The dipole moment μ_z of ClF⁺ from energy bounds alone

ClF⁺ has a bond of 1.54 Å, with z pointing from Cl to F. Ĥ is the Coulomb Hamiltonian of 9 electrons (16 more are frozen) in 8 orbitals: 2π⁴ 7σ² 3π³ of Hartree–Fock (ROHF) in cc-pVTZ, and the 3 virtual combinations with the largest summed exchange integrals with them. Its rounded integrals define a finite-basis problem, not the continuum one. Energies are in mEh, with totals counted from E(ROHF) = −558.462 Eh. The spin-averaged Fock levels are 2π −1092/−1067, 7σ −1072 (57% on F), 3π −856/−659, 8σ 1360 and 1δ 5535/5536. Percentages are uncertified weights of orbitals on atoms and, below, of vectors in excitations i → a of the ROHF determinant (only the largest are listed).

ψ is the lowest of 588 ²B₂ states (in C₂v), and A is the dipole moment μ_z, Σqz over all charges q, about the centre of nuclear charge (in D). Operators are projected on these states. Enclose ⟨A⟩ in ψ from the concavity of the lowest energy of Ĥ + λA, using a sharp floor under the second level and these trial states, found anew at each λ in fixed orbitals: configuration interaction truncated by excitation rank. Bounds are rounded outwards. Widths are taken from the printed bounds; other table entries, intermediate steps and diagnostics use unrounded values.

As exceptions, the worked example's bounds on ⟨A⟩, its δ, each λ* and ratios quoted in the text come from the printed numbers. The Ritz bound U is rounded up, and Temple's L down.

Shell by shell, ROHF gives 10.447 (frozen electrons) − 4×3.837 (2π) − 2×1.314 (7σ) + 3×1.734 (3π) ≈ −2.33. A's spectrum lies between A₋ = −32.6 and A₊ = 8.6. With ψ as a trial state, the lowest ²B₂ level of Ĥ + λ(A + 2.3) obeys E₀(λ) ≤ E₀(0) + λ(⟨A⟩ + 2.3). So ⟨A⟩ is enclosed by a Ritz bound U ≥ E₀(0) and Temple's L = E − σ²/(β − E) ≤ E₀(±λ), where E and σ are a trial state's mean energy and spread. β is the second level (at λ = 0, 97% 2π → 3π) rounded down, and is proved by an untimed Cholesky factorization after lifting the lowest state. λ is in mEh per D.

CISDT (246 functions) has U = −32.29. At λ = 20, L = −35.909 − 34.645²/(362 + 35.909) ≈ −38.93, so ⟨A⟩ ≥ −2.3 + (−38.93 + 32.29)/20 ≈ −2.7. At λ = −10, L = −34.878 − 36.283²/(212 + 34.878) ≈ −40.3, so ⟨A⟩ ≤ −2.3 + (−32.29 + 40.21)/10 ≈ −1.5.
λ | E | σ | β | L | ⟨A⟩
−50 | −115.86 | 34.0 | 59 | −122.46 | ≤ −0.4
−20 | −41.99 | 36.9 | 164 | −48.61 | ≤ −1.4
−10 | −34.88 | 36.3 | 212 | −40.21 | ≤ −1.5
−5 | −33.13 | 36.0 | 236 | −37.94 | ≤ −1.1
−2 | −32.53 | 35.8 | 251 | −37.05 | ≤ 0.1
0 | −32.30 | 35.7 | 261 | −36.64 | –
5 | −32.26 | 35.4 | 287 | −36.19 | ≥ −3.1
10 | −32.89 | 35.1 | 312 | −36.48 | ≥ −2.8
20 | −35.91 | 34.6 | 362 | −38.93 | ≥ −2.7
50 | −56.09 | 33.1 | 509 | −58.04 | ≥ −2.9
100 | −119.89 | 29.6 | 733 | −120.92 | ≥ −3.2

Summed over excited states, the uncertified curvature −E₀″(0) is χ = 2×1.68²/294 (97% 2π → 3π) + 2×3.57²/2134 (96% 7σ → 8σ) + … ≈ 0.0312. If the uncertainty δ = U − L(0) = 4.35 and χ stayed constant, ±λ would give a width of 2δ/λ + χλ, which is least, 1.0, at λ* = √(8.70/0.0312) ≈ 17. Of the actual 1.2, rounding aside, about 60% comes from the errors of L, 39% from curvature and the rest from the error of U.

For each trial space, trying round λ in a range set by λ*, the excitation gap and A's spread, and with the width in units of 0.109, the distance from ROHF's −2.326 to the uncertified true −2.217:
trial | dimension | ms each | δ | λ* | best λ tried | lower | upper | width
ROHF | 1 | <0.1 | 940 | 250 | 100, −20 | −9 | A₊ | 160
CIS | 6 | 0.2 | 940 | 250 | ±100 | −7 | 6 | 120
CISD | 78 | 1 | 5.8 | 19 | 20, −10 | −2.7 | −0.6 | 19
CISDT | 246 | 4 | 4.3 | 17 | 20, −10 | −2.7 | −1.5 | 11
CISDTQ | 460 | 17 | 0.0061 | 0.63 | ±0.5 | −2.236 | −2.195 | 0.38
CISDTQ5 | 568 | 26 | 0.0019 | 0.35 | ±0.5 | −2.229 | −2.205 | 0.22

From CISDT to CISDTQ5, δ shrinks 2300-fold and the width 50-fold. The ROHF value, −2.3265, is first excluded by CISDTQ, and CISDTQ5 proves that correlation in this space raises ⟨A⟩ by 0.097 to 0.122 D. ⟨A⟩ is negative, as CISD is the first to prove. Of the uncertified shift, 0.109, changes of occupation (chiefly 2π −0.008, 7σ −0.007, 3π +0.004, 8σ +0.008 and 1δ +0.003) supply 0.015. The other 0.094 is off-diagonal, A_pq times the density matrix, with its largest terms from 2π–3π (2×1.82×0.0443 ≈ 0.16) and 7σ–8σ (2×2.65×(−0.0133) ≈ −0.070).

Varying Cl–F, with new orbitals, CISDTQ5 gives:
Cl–F | ROHF value | β − U | δ | λ | lower | upper
1.54 Å | −2.33 | 293 | 0.0019 | ±0.5 | −2.229 | −2.205
1.80 Å | −2.69 | 193 | 0.012 | ±1 | −2.637 | −2.564
2.10 Å | −2.19 | 129 | 0.048 | ±1 | −2.61 | −2.44
2.50 Å | −0.96 | 114 | 0.087 | ±1 | −2.15 | −1.86